Gap of a frustration-free condensate with 4 modes

N bosons with annihilators a, b, c, d have the Hamiltonian H/N, where H = B₁†B₁ + B₂†B₂ + 2B₃†B₃ + B₄†B₄ + 2B₅†B₅ + 2B₆†B₆ + B₇†B₇ and
B₁ = ab − 2ac
B₂ = ac − ad
B₃ = b² − 4d²
B₄ = bc − bd
B₅ = bc − 2d²
B₆ = c² − cd
B₇ = c² − d²
Bound the least nonzero level Δ as N → ∞.

All bounds are rounded outwards (lower ones down, upper ones up).

H is a sum of positive terms hᵢⱼ, one for each pair of particles. On monomials in the creation operators it acts by differentiation, and is an integer matrix. It conserves n(b) + n(c) + n(d). Two particles: H = [[1,−2,0], [−2,5,−1], [0,−1,1]] on ab,ac,ad; H = [[4,0,0,0,0,−16], [0,3,−1,0,0,−8], [0,−1,1,0,0,0], [0,0,0,6,−2,−2], [0,0,0,−4,2,0], [−16,−4,0,−2,0,82]] on b²,bc,bd,c²,cd,d²; and H = 0 on any other pair. So a pair term has norm at most 85.577.

Upper bounds. A condensate φ on which every B vanishes has zero energy. Move one boson to an eigenvector of the weighted sum of ∇B∇Bᵀ/|φ|². That state is an eigenstate of H/N up to an error of order 1/√N, so each nonzero eigenvalue x is at least Δ. A search for condensates with low x gave these examples. By amplitudes a:b:c:d,
1:0:0:0 has [[0,0,0,0], [0,1,−2,0], [0,−2,5,−1], [0,0,−1,1]], x²(x − 1)(x − 6) = 0, so Δ ≤ 1.
0:2:1:1 has [[0,0,0,0], [0,17,2,−36], [0,2,9,−13], [0,−36,−13,85]]/3, x²(3x² − 111x + 298) = 0, so Δ ≤ (111 − √8745)/6 ≤ 2.915.
1:12:6:6 has [[0,0,0,0], [0,1225,142,−2592], [0,142,653,−937], [0,−2592,−937,6121]]/217, x²(47089x² − 1735783x + 4678566) = 0, so Δ ≤ 2.928.
1:2:1:1 has [[0,0,0,0], [0,35,2,−72], [0,2,23,−27], [0,−72,−27,171]]/7, x²(49x² − 1603x + 4806) = 0, so Δ ≤ 3.339.
1:4:2:2 has [[0,0,0,0], [0,137,14,−288], [0,14,77,−105], [0,−288,−105,681]]/25, x²(625x² − 22375x + 62118) = 0, so Δ ≤ 3.034.

Lower bounds. H² sums products of pair terms that coincide (≥ 0), share one particle (T) or are disjoint (R ≥ 0). If T + tR ≥ κH for n particles and some fixed t, averaging over the n-subsets of N particles gives T + tR(n − 3)/(N − 3) ≥ κH(N − 2)/(n − 2). For large N the left side is at most H², so Δ ≥ κ/(n − 2). For n = 3, κ is the least generalized eigenvalue away from the zero mode. On the classes of connected states on which H acts:
a²b,a²c,a²d: H = [[2,−4,0], [−4,10,−2], [0,−2,2]], T = [[10,−24,4], [−24,60,−12], [4,−12,4]], (κ − 1)(κ − 6) = 0, κ = 1
ab²,abc,abd,ac²,acd,ad²: H = [[6,−2,0,0,0,−16], [−4,9,−2,−4,0,−8], [0,−2,3,0,−2,0], [0,−2,0,16,−3,−2], [0,0,−2,−6,8,−2], [−16,−4,0,−2,−1,84]], T = [[18,−18,2,8,16,−48], [−36,56,−14,−76,22,8], [4,−14,8,20,−10,8], [8,−38,10,178,−48,−2], [32,22,−10,−96,44,−168], [−48,4,4,−2,−84,330]], 2015κ⁵ − 48501κ⁴ + 334636κ³ − 353856κ² − 2533936κ + 4136544 = 0, κ = −2.600
b³,b²c,b²d,bc²,bcd,bd²,c³,c²d,cd²,d³: H = [[12,0,0,0,0,−16,0,0,0,0], [0,10,−2,0,0,−8,0,0,−16,0], [0,−2,6,0,0,0,0,0,0,−48], [0,0,0,12,−3,−2,0,0,−8,0], [0,0,0,−6,6,−2,0,0,0,−24], [−48,−8,0,−2,−1,84,0,0,0,0], [0,0,0,0,0,0,18,−4,−2,0], [0,0,0,0,0,0,−12,10,−4,−6], [0,−16,0,−8,0,0,−6,−4,86,0], [0,0,−16,0,−4,0,0,−2,0,246]], T = [[96,0,0,0,16,−160,0,0,0,0], [0,68,−24,0,8,−72,0,64,−160,96], [0,−24,532,0,128,8,0,64,32,−7968], [0,0,0,98,−32,−10,0,32,−104,72], [96,16,256,−64,96,−168,0,32,40,−4008], [−480,−72,8,−10,−84,874,0,0,144,0], [0,0,0,0,0,0,240,−72,−16,24], [0,64,64,32,16,0,−216,104,−336,−1008], [0,−160,32,−104,20,144,−48,−336,704,0], [0,32,−2656,24,−668,0,24,−336,0,40344]], κ = −10.59
That proves nothing.
For n = 4, t = 1, κ is the least generalized eigenvalue away from the zero mode. On the classes of connected states on which H acts:
a³b,a³c,a³d: H = [[3,−6,0], [−6,15,−3], [0,−3,3]], T + R = [[30,−72,12], [−72,180,−36], [12,−36,12]], (κ − 2)(κ − 12) = 0, κ = 2
a²b²,a²bc,a²bd,a²c²,a²cd,a²d²: H = [[8,−4,0,0,0,−16], [−8,15,−3,−8,0,−8], [0,−3,5,0,−4,0], [0,−4,0,26,−4,−2], [0,0,−4,−8,14,−4], [−16,−4,0,−2,−2,86]], T + R = [[60,−68,8,32,32,−96], [−136,218,−44,−280,56,16], [16,−44,34,56,−52,24], [32,−140,28,576,−128,0], [64,56,−52,−256,176,−368], [−96,8,12,0,−184,672]], κ = −1.849
the 10 states connected to ab³: κ = −1.414
the 15 states connected to b⁴: κ = −5.220
That proves nothing.

Lower bounds on Δ as n grows. Knabe's version uses only the n-particle gap ε and the pair term's norm, and the other columns are κ/(n − 2):
n | largest matrix | gap ε of H ≥ | Knabe (ε − 85.577)/(n − 2) | t = 0 | t = 1 | t = 100 | seconds
3 | 10 | 2 | none | fails (≈ −11) | fails (≈ −11) | fails (≈ −11) | 0.02
4 | 15 | 3 | none | fails (≈ −5.5) | fails (≈ −2.6) | 1 | 0.04
5 | 21 | 4 | none | fails (≈ −3.0) | fails (≈ −0.33) | 1 | 0.05
7 | 36 | 6 | none | 0.0223 | 0.198 | 1 | 0.1
10 | 66 | 9 | none | 0.257 | 0.538 | 1 | 0.3
15 | 136 | 13.99 | none | 0.430 | 0.782 | 0.999999 | 0.4
25 | 351 | 23.99 | none | 0.553 | 0.965 | 0.999999 | 3

So Δ = 1 exactly. A worst state (uncertified) at n = 25, t = 100 has mean composition 96:1:≈0:3%, against 100:0:0:0% for the best condensate above.